Bose–Hubbard model on the kagome lattice at filling 3/2

Each site of the infinite kagome lattice (corner-sharing triangles) holds any number of bosons, n = b†b. A site has 4 neighbours.
H = −Σ_⟨ij⟩ K_ij + Σ u_i, with K_ij = b_i†b_j + h.c. and u = 30n(n − 1).
Bound e, the lowest energy per site at mean density ⟨n⟩ = 3/2.

Bounds and percentage ranges are rounded outwards (lower ends down, upper ends up). Gaps and other percentages come from the printed numbers.

Anderson's bound writes H as a sum of overlapping cluster Hamiltonians h, each at least its lowest level. A chemical potential handles the density: replacing u by v = u − 53n shifts e by −79.5. Each h conserves N = Σ n, so small N can be diagonalized (levels at or near the minimum are rounded down, to certified floors). For the tail of large N, h is bounded by a sum of one-site floors, since ±K_ij ≤ n_i + n_j.
A bond has h = −K₁₂ + ¼(v₁ + v₂). On |2, 1⟩, |3, 0⟩ (symmetrized) it is [−107/4, −√3; −√3, 21/4]. For N = 0…4 the lowest levels are 0, −14.25, −26.762, −26.8435, −23.764. For whole n the floor is 7.5n² − 21.75n ≥ 20n − 57.75 on each end, so h ≥ 20N − 115.5, which is at least −15.5 from N = 5 on. So e ≥ 79.5 + 2 × (−26.8435) ≥ 25.813.

For the star of bonds around a site, let h be 0.54u − 32n at the centre, plus the mean of 0.46u − 27.3n − 2K over its 4 neighbours. For N = 0…10 the lowest levels are 0, −32.04, −39.164, −46.14, −52.972, −59.649, −61.272, −61.762, −61.7746, −61.309, −59.662. For whole n the floor is 16.2n² − 50.2n ≥ 5n − 45.6 on the centre and 3.45n² − 10.775n ≥ 5n − 17.75 on each of 4 tips, so h ≥ 5N − 116.6, which is at least −61.6 from N = 11 on. The stars add up to H with u replaced by u − 59.3n, so e ≥ 88.95 − 61.7746 ≥ 27.175.

Trial states bound e from above. The best Gutzwiller product of one-site states that was found has probabilities P(0), P(1), … ≈ 0.001, 0.501, 0.494, 0.004, <0.001, … with |⟨b⟩| = 0.80. From its unrounded amplitudes, on-site energy 30.2908 and hopping −2.5717 give e ≤ 27.720. Products of clusters of 2 sites, holding 1/4 of the bonds, give 27.671. Those of 3 sites, holding 1/2 of the bonds, give 27.605.

In the table, a cluster's bonds first have equal weights within a class, each with its share of its ends. Then each u, n and bond gets its own weight. The chemical potential is optimized for every entry. Sectors up to the listed N are certified one by one, on symmetric states, which hold the lowest level by Perron–Frobenius. A double star is a bond and every bond that touches it. A star's rim is the bonds among its tips. 'With all neighbours' adds every adjacent site, and all bonds among them. Gaps from the reweighted bounds to 27.605 are relative to T = 2.69, the size of the hopping energy in the cluster product.
clusters | sites | N ≤ | states in the largest sector | e ≥ (equal) | e ≥ (reweighted) | gap | seconds
bonds | 2 | 24 | 13 | 25.813 | 25.813 | 67% | 0.08
triangles | 3 | 8 | 10 | 26.945 | 26.945 | 25% | 0.04
stars | 5 | 13 | 194 | 27.180 | 27.181 | 16% | 0.3
stars with their rims | 5 | 13 | 386 | 27.128 | 27.189 | 15% | 0.7
double stars | 7 | 17 | 16597 | 27.247 | 27.269 | 12% | 8
bonds with all neighbours | 7 | 17 | 16597 | 27.193 | 27.270 | 12% | 10

Once averaged over the lattice's symmetries, a state has the same ⟨n⟩, ⟨u⟩ and ⟨K⟩ throughout each class, and reweighting exploits that. The optimum of the equally weighted bonds with all neighbours has these uncertified averages:
part | averages | its best share of the class's u or K
α: 2 sites of degree 4 | ⟨n⟩ = 1.50, ⟨u⟩ = 30.16 | 0.63
β: 1 site of degree 2 | ⟨n⟩ = 1.50, ⟨u⟩ = 30.12 | 0.12
γ: 4 sites of degree 2 | ⟨n⟩ = 1.50, ⟨u⟩ = 30.53 | 0.25
1 bond α–α | ⟨K⟩ = 1.36 | 0.24
2 bonds α–β | ⟨K⟩ = 1.54 | 0.24
4 bonds α–γ | ⟨K⟩ = 1.51 | 0.50
2 bonds γ–γ | ⟨K⟩ = 1.78 | 0.02
After reweighting, ⟨u⟩ = 30.32 on sites and ⟨K⟩ = 1.53 on bonds. Leaving the weights of n, of u or of the bonds unoptimized gives 27.243, 27.242 or 27.193. With all weights free, also making equivalent sites agree on every P(n) up to n = 5 adds nothing visible. At the reweighted optimum (27.270) the 7-site cluster has N = 10 and 11 with weights 0.50 and 0.50, and P(n) ≈ 0.002, 0.500, 0.494, 0.004, <0.001, … on a site of degree 4, against 0.001, 0.501, 0.494, 0.004, <0.001, … in the cluster product. Thus 27.270 ≤ e ≤ 27.605, and the Gutzwiller bound is too high by 4.2% to 17% of T.

With the hopping scaled by s, using reweighted stars with their rims:
s | e ≥ | Gutzwiller e ≤ | its largest |⟨b⟩|
1/4 | 29.364 | 29.484 | 0.73
1/2 | 28.681 | 28.932 | 0.75
3/4 | 27.955 | 28.344 | 0.78
5/4 | 26.385 | 27.058 | 0.82
3/2 | 25.545 | 26.360 | 0.85
2 | 23.770 | 24.857 | 0.89
As e is concave in s, the true hopping energy at s = 1 is at least (23.77 − 27.605)/1 = −3.835 and at most (27.605 − 29.364)/0.75 < −2.345.